A lower bound worked in full for H₃SiNCO, (4e, 4o)

The model geometry is C3v, with these bond lengths in Å: C–O 1.17; C–N 1.20; Si–N 1.72; each Si–H 1.49. Angles: O–C–N 180°, C–N–Si 180°, H1–Si–N 109°. H is the Coulomb Hamiltonian of 4 electrons in the 4 natural orbitals of a ¹A′ CASSCF/cc-pVDZ solution, with 17 inner orbitals (14 a′, 3 a″) kept full.

Orbitals (Cs labels; main atomic weights):
1 (a′), 2 (a″): mixed; O 2p 79%, C 2p 11%
3 (a′), 4 (a″): π*(C–O, C–N); C 2p 49%, O 2p 16%, non-valence 21%

With E_pq = Σ_σ a†_pσ a_qσ, and leaving out the constant energy of the nuclei and inner orbitals, H = Σ h_pq E_pq + ½ Σ (pq|rs)(E_pq E_rs − δ_qr E_ps). The integrals below, rounded to whole millihartrees (mEh), define this finite model, whose lower bounds say nothing about the continuum. Those not related to them by permutation symmetry are zero.
h₁₁ = −2324, h₂₂ = −2324, h₃₃ = −1479, h₄₄ = −1479, h₁₃ = 492, h₂₄ = −492
(11|11) = 639, (22|22) = 639, (33|33) = 555, (44|44) = 555, (11|22) = 583, (11|33) = 564, (11|44) = 525, (22|33) = 525, (22|44) = 564, (33|44) = 514
(12|12) = 28, (13|13) = 165, (14|14) = 15, (23|23) = 15, (24|24) = 165, (34|34) = 21
(11|13) = −180, (11|24) = 158, (12|14) = 11, (12|23) = −11, (12|34) = −20, (13|22) = −158, (13|24) = −136, (13|33) = −122, (13|44) = −109, (14|23) = −15, (14|34) = −7, (22|24) = 180, (23|34) = 7, (24|33) = 109, (24|44) = 122

Enclose its lowest singlet energy E by a trial state and a certificate short enough to check.

Energy bounds are rounded outwards (lower ones down, upper ones up), and floors on eigenvalues and the certificate's constant are rounded down. Gaps come from the printed energies.

The determinant Φ with occupations |2200⟩ has E₀ = 2h₁₁ + 2h₂₂ + (11|11) + (22|22) + 4(11|22) − 2(12|12) = −5742. These orthogonal functions have its spin:
E₃₁E₄₂Φ, with squared norm 4 and coupling to Φ 4(13|24) − 2(14|23) = −514
E₃₁²Φ/2, with coupling to Φ (13|13) = 165, lies −2h₁₁ + 2h₃₃ − (11|11) + (33|33) − 4(11|22) + 4(22|33) + 2(12|12) − 2(23|23) = 1400 above it
E₄₂²Φ/2, with coupling to Φ (24|24) = 165
E₃₁²E₄₂²Φ/4, with coupling to Φ 0
On Φ and these, H − E₀ has the lower triangle [0; −514, 6806; 165, −504, 1400; 165, −504, 0, 1400; 0, −514, 165, 165, 2950]. The coefficients 1, 0.06, −0.09, −0.09, 0.02 give E ≤ −5742 − 64.2536/1.031 ≤ −5804.32. Full CI, which is numerically exact, gives E ≤ −5806.122, so the correlation energy E₀ − E is 64.122 mEh.

On 4 electrons, H is a sum over pairs of K = (h + h′)/3 + v, where h and h′ act on the pair's two electrons and v is their repulsion. A singlet has on average 3 singlet and 3 triplet pairs. Each costs at least K's lowest eigenvalue for its spin (the D condition). The normalized pair 11 has 2×(−2324)/3 + 639 = −910.3, and 12 has (−2324 − 2324)/3 + 583 ± 28. Here are K's blocks, as rounded lower triangles, each with a floor on its eigenvalues that was proved by exact elimination.
Singlet 11, 13, 22, 24, 33, 44: [−910.3; −22.6, −538.7; 28.0, −15.6, −910.3; 15.6, −35.0, 22.6, −538.7; 165.0, 59.4, 15.0, 9.9, −431.0; 15.0, −9.9, 165.0, −59.4, 21.0, −431.0] ≥ −982.6
Singlet 12, 14, 23, 34: [−938.3; 5.0, −727.7; −5.0, −156.0, −727.7; −151.0, 48.0, −48.0, −451.0] ≥ −983.0
Triplet 12, 14, 23, 34: [−994.3; −17.0, −757.7; −17.0, 116.0, −757.7; −121.0, 62.0, 62.0, −493.0] ≥ −1022.1
Triplet 13, 24: [−868.7; −5.0, −868.7] ≥ −873.7
So E ≥ −3×983.0 − 3×1022.1 = −6015.3, a gap of 326% of the correlation energy.

Holes give the Q condition. The full shell has the Fock elements F₁₁ = −2324 + 639 + 2×583 − 28 + 2×564 − 165 + 2×525 − 15 = 1451, F₂₂ = −2324 + 639 + 2×583 − 28 + 2×525 − 15 + 2×564 − 165 = 1451, F₃₃ = −1479 + 555 + 2×564 − 165 + 2×525 − 15 + 2×514 − 21 = 2081, F₄₄ = −1479 + 555 + 2×525 − 15 + 2×564 − 165 + 2×514 − 21 = 2081, F₁₃ = −326 and F₂₄ = 326, and the energy tr(h + F) = −542. Its 4 holes have −F for h and the same repulsion, and form 3 singlet and 3 triplet pairs.
Singlet 11, 13, 22, 24, 33, 44: [−328.3; −100.9, −448.3; 28.0, −15.6, −328.3; 15.6, −35.0, 100.9, −448.3; 165.0, −18.9, 15.0, 9.9, −832.3; 15.0, −9.9, 165.0, 18.9, 21.0, −832.3] ≥ −895.7
Singlet 12, 14, 23, 34: [−356.3; 60.3, −637.3; −60.3, −156.0, −637.3; −151.0, −7.3, 7.3, −852.3] ≥ −895.2
Triplet 12, 14, 23, 34: [−412.3; 38.3, −667.3; 38.3, 116.0, −667.3; −121.0, 6.7, 6.7, −894.3] ≥ −924.3
Triplet 13, 24: [−778.3; −5.0, −778.3] ≥ −783.4
So E ≥ −542 − 3×895.7 − 3×924.3 = −6002.0, a gap of 305%.

Subtracting squares first does better. Let γ_pq = ⟨E_pq⟩ and Γ_pq,rs = Σ_στ ⟨a†_pσ a†_qτ a_sτ a_rσ⟩ = Γ_qp,sr = Γ_rs,pq in a real state, so that ⟨H⟩ = Σ h_pq γ_pq + ½ Σ (pr|qs) Γ_pq,rs. ‖B‖² is ⟨B†B⟩ summed over any spin components, and P†_pq = a†_p↑a†_q↓ + a†_q↑a†_p↓ (one term if p = q).
s₁ = ‖E₁₃ − E₂₄ + 0.25E₃₁ − 0.25E₄₂‖² = 0.0625γ₁₁ + 0.0625γ₂₂ + γ₃₃ + γ₄₄ + 1.0625Γ₁₃,₃₁ + 1.0625Γ₂₄,₄₂ + 0.5Γ₁₁,₃₃ − Γ₁₂,₃₄ − 2.125Γ₁₄,₃₂ + 0.5Γ₂₂,₄₄
s₂ = ‖P†₁₁ + P†₂₂ + 0.15P†₃₃ + 0.15P†₄₄‖² = 2.045 − γ₁₁ − γ₂₂ − 0.0225γ₃₃ − 0.0225γ₄₄ + 0.5Γ₁₁,₁₁ + 0.5Γ₂₂,₂₂ + 0.01125Γ₃₃,₃₃ + 0.01125Γ₄₄,₄₄ + Γ₁₁,₂₂ + 0.15Γ₁₁,₃₃ + 0.15Γ₁₁,₄₄ + 0.15Γ₂₂,₃₃ + 0.15Γ₂₂,₄₄ + 0.0225Γ₃₃,₄₄
s₃ = ‖P†₁₁ − 0.73P†₁₃‖² = 2.0658 − 1.5329γ₁₁ − 0.5329γ₃₃ + 1.46γ₁₃ + 0.5Γ₁₁,₁₁ + 0.5329Γ₁₃,₁₃ + 0.5329Γ₁₃,₃₁ − 1.46Γ₁₁,₁₃
s₄ = ‖E₂₁ − 0.81E₄₃ − 0.45E₂₃ + 0.32E₁₄‖² = γ₁₁ + 0.8586γ₃₃ + 0.1024γ₄₄ − 0.9γ₁₃ + Γ₁₂,₂₁ + 0.1024Γ₁₄,₄₁ + 0.2025Γ₂₃,₃₂ + 0.6561Γ₃₄,₄₃ + 0.64Γ₁₁,₂₄ − 0.9Γ₁₂,₂₃ − 0.288Γ₁₃,₄₂ − 0.5184Γ₁₃,₄₄ − 1.62Γ₁₄,₂₃ + 0.729Γ₂₃,₃₄
s₅ = ‖E₁₂ − 0.81E₃₄ + 0.45E₁₄ − 0.32E₂₃‖² = γ₂₂ + 0.1024γ₃₃ + 0.8586γ₄₄ + 0.9γ₂₄ + Γ₁₂,₂₁ + 0.2025Γ₁₄,₄₁ + 0.1024Γ₂₃,₃₂ + 0.6561Γ₃₄,₄₃ + 0.9Γ₁₂,₄₁ − 0.64Γ₁₃,₂₂ − 0.288Γ₁₃,₄₂ − 1.62Γ₁₄,₂₃ − 0.729Γ₁₄,₄₃ + 0.5184Γ₂₄,₃₃
s₆ = ‖P†₂₂ − P†₁₁ + 0.1P†₄₄ − 0.1P†₃₃‖² = 2.02 − γ₁₁ − γ₂₂ − 0.01γ₃₃ − 0.01γ₄₄ + 0.5Γ₁₁,₁₁ + 0.5Γ₂₂,₂₂ + 0.005Γ₃₃,₃₃ + 0.005Γ₄₄,₄₄ − Γ₁₁,₂₂ + 0.1Γ₁₁,₃₃ − 0.1Γ₁₁,₄₄ − 0.1Γ₂₂,₃₃ + 0.1Γ₂₂,₄₄ − 0.01Γ₃₃,₄₄
s₇ = ‖P†₂₂ + 0.73P†₂₄‖² = 2.0658 − 1.5329γ₂₂ − 0.5329γ₄₄ − 1.46γ₂₄ + 0.5Γ₂₂,₂₂ + 0.5329Γ₂₄,₂₄ + 0.5329Γ₂₄,₄₂ + 1.46Γ₂₂,₂₄
s₈ = ‖E₁₃ + E₂₄ − 0.01E₃₁ − 0.01E₄₂‖² = 0.0001γ₁₁ + 0.0001γ₂₂ + γ₃₃ + γ₄₄ + 1.0001Γ₁₃,₃₁ + 1.0001Γ₂₄,₄₂ − 0.02Γ₁₁,₃₃ − 0.04Γ₁₂,₃₄ + 2.0002Γ₁₄,₃₂ − 0.02Γ₂₂,₄₄
s₉ = ‖E₂₃ − 0.51E₁₄ + 0.46E₂₁ − 0.18E₄₃‖² = 0.2116γ₁₁ + 1.0324γ₃₃ + 0.2601γ₄₄ + 0.92γ₁₃ + 0.2116Γ₁₂,₂₁ + 0.2601Γ₁₄,₄₁ + Γ₂₃,₃₂ + 0.0324Γ₃₄,₄₃ − 0.4692Γ₁₁,₂₄ + 0.92Γ₁₂,₂₃ − 1.02Γ₁₃,₄₂ + 0.1836Γ₁₃,₄₄ − 0.1656Γ₁₄,₂₃ − 0.36Γ₂₃,₃₄
s₁₀ = ‖E₁₄ − 0.51E₂₃ − 0.46E₁₂ + 0.18E₃₄‖² = 0.2116γ₂₂ + 0.2601γ₃₃ + 1.0324γ₄₄ − 0.92γ₂₄ + 0.2116Γ₁₂,₂₁ + Γ₁₄,₄₁ + 0.2601Γ₂₃,₃₂ + 0.0324Γ₃₄,₄₃ − 0.92Γ₁₂,₄₁ + 0.4692Γ₁₃,₂₂ − 1.02Γ₁₃,₄₂ − 0.1656Γ₁₄,₂₃ + 0.36Γ₁₄,₄₃ − 0.1836Γ₂₄,₃₃

In ⟨H⟩ − 237.5s₁ − 55s₂ − 29.4s₃ − 41s₄ − 41s₅ − 29s₆ − 29.3s₇ − 42.7s₈ − 9s₉ − 9s₁₀, these coefficients change:
constant: −2.045×55 − 2.0658×29.4 − 2.02×29 − 2.0658×29.3 ≥ −292.32
γ₁₁: −2324 − 0.0625×237.5 + 55 + 1.5329×29.4 − 41 + 29 − 0.0001×42.7 − 0.2116×9 ≈ −2252.69
γ₂₂: −2324 − 0.0625×237.5 + 55 − 41 + 29 + 1.5329×29.3 − 0.0001×42.7 − 0.2116×9 ≈ −2252.84
γ₃₃: −1479 − 237.5 + 0.0225×55 + 0.5329×29.4 − 0.8586×41 − 0.1024×41 + 0.01×29 − 42.7 − 1.0324×9 − 0.2601×9 ≈ −1793.04
γ₄₄: −1479 − 237.5 + 0.0225×55 − 0.1024×41 − 0.8586×41 + 0.01×29 + 0.5329×29.3 − 42.7 − 0.2601×9 − 1.0324×9 ≈ −1793.09
γ₁₃: 984 − 1.46×29.4 + 0.9×41 − 0.92×9 ≈ 969.7
γ₂₄: −984 − 0.9×41 + 1.46×29.3 + 0.92×9 ≈ −969.84
Γ₁₁,₁₁: 319.5 − 0.5×55 − 0.5×29.4 − 0.5×29 = 262.8
Γ₁₂,₂₁: 28 − 41 − 41 − 0.2116×9 − 0.2116×9 ≈ −57.81
Γ₁₃,₁₃: 564 − 0.5329×29.4 ≈ 548.33
Γ₁₃,₃₁: 165 − 1.0625×237.5 − 0.5329×29.4 − 1.0001×42.7 ≈ −145.72
Γ₁₄,₄₁: 15 − 0.1024×41 − 0.2025×41 − 0.2601×9 − 9 ≈ −8.84
Γ₂₂,₂₂: 319.5 − 0.5×55 − 0.5×29 − 0.5×29.3 = 262.85
Γ₂₃,₃₂: 15 − 0.2025×41 − 0.1024×41 − 9 − 0.2601×9 ≈ −8.84
Γ₂₄,₂₄: 564 − 0.5329×29.3 ≈ 548.39
Γ₂₄,₄₂: 165 − 1.0625×237.5 − 0.5329×29.3 − 1.0001×42.7 ≈ −145.66
Γ₃₃,₃₃: 277.5 − 0.01125×55 − 0.005×29 ≈ 276.74
Γ₃₄,₄₃: 21 − 0.6561×41 − 0.6561×41 − 0.0324×9 − 0.0324×9 ≈ −33.38
Γ₄₄,₄₄: 277.5 − 0.01125×55 − 0.005×29 ≈ 276.74
Γ₁₁,₁₃: −360 + 1.46×29.4 ≈ −317.08
Γ₁₁,₂₂: 28 − 55 + 29 = 2
Γ₁₁,₂₄: 22 − 0.64×41 + 0.4692×9 ≈ −0.02
Γ₁₁,₃₃: 165 − 0.5×237.5 − 0.15×55 − 0.1×29 + 0.02×42.7 ≈ 35.95
Γ₁₁,₄₄: 15 − 0.15×55 + 0.1×29 = 9.65
Γ₁₂,₂₃: −22 + 0.9×41 − 0.92×9 = 6.62
Γ₁₂,₃₄: −272 + 237.5 + 0.04×42.7 ≈ −32.79
Γ₁₂,₄₁: 22 − 0.9×41 + 0.92×9 = −6.62
Γ₁₃,₂₂: −22 + 0.64×41 − 0.4692×9 ≈ 0.02
Γ₁₃,₄₂: −30 + 0.288×41 + 0.288×41 + 1.02×9 + 1.02×9 ≈ 11.98
Γ₁₃,₄₄: −14 + 0.5184×41 − 0.1836×9 ≈ 5.6
Γ₁₄,₂₃: −40 + 1.62×41 + 1.62×41 + 0.1656×9 + 0.1656×9 ≈ 95.82
Γ₁₄,₃₂: −272 + 2.125×237.5 − 2.0002×42.7 ≈ 147.28
Γ₁₄,₄₃: −14 + 0.729×41 − 0.36×9 ≈ 12.65
Γ₂₂,₂₄: 360 − 1.46×29.3 ≈ 317.22
Γ₂₂,₃₃: 15 − 0.15×55 + 0.1×29 = 9.65
Γ₂₂,₄₄: 165 − 0.5×237.5 − 0.15×55 − 0.1×29 + 0.02×42.7 ≈ 35.95
Γ₂₃,₃₄: 14 − 0.729×41 + 0.36×9 ≈ −12.65
Γ₂₄,₃₃: 14 − 0.5184×41 + 0.1836×9 ≈ −5.6
Γ₃₃,₄₄: 21 − 0.0225×55 + 0.01×29 ≈ 20.05
Sharing each, unrounded, among its equal moments gives new integrals, and a new K.
Singlet 11, 13, 22, 24, 33, 44: [−976.19; 4.35, −945.96; 2.00, 0.01, −976.19; −0.01, −14.01, −4.28, −945.92; 35.95, 56.03, 9.65, −3.96, −641.89; 9.65, 3.96, 35.95, −56.06, 20.05, −641.92] ≥ −980.37
Singlet 12, 14, 23, 34: [−976.65; −6.95, −832.43; 6.93, 121.55, −832.47; −31.40, 58.94, −58.96, −714.76] ≥ −980.38
Triplet 12, 14, 23, 34: [−861.03; −0.33, −814.75; −0.31, −25.73, −814.78; −1.40, 46.29, 46.32, −647.99] ≥ −861.05
Triplet 13, 24: [−654.53; −25.99, −654.60] ≥ −680.56
So E ≥ −292.32 − 3×980.38 − 3×861.05 = −5816.61, a gap of 16%, and with the short trial state −5816.61 ≤ E ≤ −5804.32.

What each square buys, with the weights optimized afresh each time:
square | E ≥ with those up to it | E ≥ with all but it
s₁ | −5896.5 | −5977.0
s₂ | −5860.7 | −5874.3
s₃ | −5860.5 | −5822.9
s₄ | −5845.8 | −5845.5
s₅ | −5840.8 | −5845.5
s₆ | −5824.8 | −5826.1
s₇ | −5818.0 | −5822.9
s₈ | −5817.0 | −5818.0
s₉ | −5816.9 | −5816.9
s₁₀ | −5816.5 | −5816.9

A semidefinite program over all squares of aa, a†a† and a†a (DQG) certifies −5807.410 (a gap of 2.0%, in 0.06 s). Adding T1 and T2′, the sums of two squares of cubic operators whose three-electron terms cancel, gives −5806.462 (a gap of 0.53%, in 0.2 s).